Free energy of the spin-½ Heisenberg model in a field on the edge-decorated honeycomb lattice with two types of bond at T = 3

The infinite edge-decorated honeycomb lattice has sites A to E in each cell (x,y). With a bare letter meaning cell 0, the bonds of type 1 are the translates of A–B, A–C, B–D(−1,0) and C–D; those of type 2 are the translates of A–E(0,−1) and D–E. Each site has Pauli matrices σ = (X, Y, Z), and H is the sum of −σᵢ·σⱼ over bonds of type 1, (1/2) σᵢ·σⱼ over bonds of type 2 and −4 Zᵢ over sites. Bound f = −T ln tr e^(−H/T) per site.

Bounds are rounded outwards (lower ones down, upper ones up). Gaps and their scale Δ come from the printed numbers, and Δ is rounded up.

Cover the lattice with copies of a tile of N sites. The product of their Gibbs states gives Nf ≤ −T ln tr e^(−H_tile/T) + ⟨cut bonds⟩ (Gibbs–Bogoliubov). For a lower bound, put bonds related by H's symmetries in one class, and divide each coupling in the tile by the share of its class that the tiles keep. H is then the mean of that tiling's symmetric images, and as f is concave in H, Nf is at least the scaled tile's free energy.

The tile 1 = A, 2 = B, 3 = C, 4 = D, 5 = E has these levels, with Sᶻ = ΣZᵢ/2.
total spin 1/2: −2.405, −0.351, 0.632, 2.991, 6.633
total spin 3/2: the characteristic polynomial has the factor 16E⁴ − 312E² − 48E + 565, and the levels are −4.080, −1.524, 1.329, 4.274
total spin 5/2: −5/2
These are without the field, which adds −8 Sᶻ.
With them unrounded, the trace is e^(15/2) + e^(5.36) + e^(29/6) + e^(4.51) + e^(3.56) + … ≈ 2339.8, and the cut bonds add −0.4229, so f ≤ −4.7392. Scaling 1–2, 1–3, 3–4 by 4/3 and 4–5 by 2 makes the trace e^(23/3) + e^(6.10) + e^(5) + e^(4.58) + e^(3.44) + … ≈ 2942.9, so f ≥ −4.7923.

These are the bounds from the tiles found to keep the most squared coupling, with times that leave out that search.
N | bonds kept | f ≥ | f ≤ | time
5 | 4 of 6 | −4.7923 | −4.7392 | 0.03 s
10 | 9 of 12 | −4.7838 | −4.7470 | 0.3 s

Now order the sites by y, then x, then letter. Give each a shield, a few earlier sites, and let h be its bonds to earlier sites plus its field. By strong subadditivity, f is at least the mean over sites of ⟨h⟩ − T[S(site and shield) − S(shield)]. Each term alone is at least −T ln λmax(R), where R is e^(−h/T) traced over the site.
A has the earlier neighbour E(0,−1), and R has eigenvalues 3.575, 4.827. Its shield then grows by D(−1,0), E(1,−1), E(2,−1).
B has the earlier neighbours A, D(−1,0), and R has eigenvalues 2.985, 4.057, 5.096, 7.803.
C has the earlier neighbour A, and R has eigenvalues 3.390, 5.615. Its shield then grows by E(1,−1), E(2,−1), E(−1,0).
D has the earlier neighbour C, and R has eigenvalues 3.390, 5.615. Its shield then grows by E(1,−1), E(2,−1), E(−1,0).
E has the earlier neighbour D, and R has eigenvalues 3.575, 4.827. Its shield then grows by E(−1,0), E(−2,0), E(2,−1).
So −(3/5) ln(4.827 × 7.803 × 5.615 × 5.615 × 4.827) gives f ≥ −5.20. The Markov entropy decomposition instead minimizes that mean over density matrices that agree wherever their images under H's symmetries overlap, with shields grown to k sites. Its gap to the best tiling's f ≤ −4.7470 is given relative to Δ = 2.69, the most that the best lower bound lets f lie below −T ln 2.
k | unknown averages | f ≥ | gap/Δ | time
1 | 12 | −4.7698 | 0.85% | 0.2 s
2 | 36 | −4.7641 | 0.64% | 0.2 s
3 | 119 | −4.7641 | 0.64% | 0.4 s
4 | 445 | −4.7641 | 0.64% | 1 s

These are some uncertified averages in the density matrices that attain those bounds, with a dash where none of them holds the sites.
average | k = 1 | k = 2 | k = 4
⟨XX⟩ on A, B | 0.045 | 0.037 | 0.037
⟨ZZ⟩ on A, B | 0.862 | 0.870 | 0.870
⟨XX⟩ on A, E(0,−1) | −0.046 | −0.045 | −0.045
⟨ZZ⟩ on A, E(0,−1) | 0.681 | 0.686 | 0.686
⟨Z⟩ on A | 0.915 | 0.921 | 0.921
⟨Z⟩ on B | 0.934 | 0.938 | 0.938
⟨Z⟩ on E | 0.756 | 0.755 | 0.755
⟨ZZ⟩ on A, D(−1,0) | 0.843 | 0.850 | 0.850
⟨ZZ⟩ on E(0,−1), D(−1,0) | – | 0.696 | 0.696

For comparison, the high-temperature series −T ln 2 − (187/20)T⁻¹ − (177/20)T⁻² + (14281/480)T⁻³ is no bound. It is set beside the bounds on f here.
T | k = 3 ≥ | tiles ≤ | series
12 | −9.137 | −9.119 | −9.141
6 | −5.764 | −5.738 | −5.825
3 | −4.765 | −4.747 | −5.078
3/2 | −4.610 | −4.606 | −2.391
3/4 | −4.601 | −4.600 | 41.804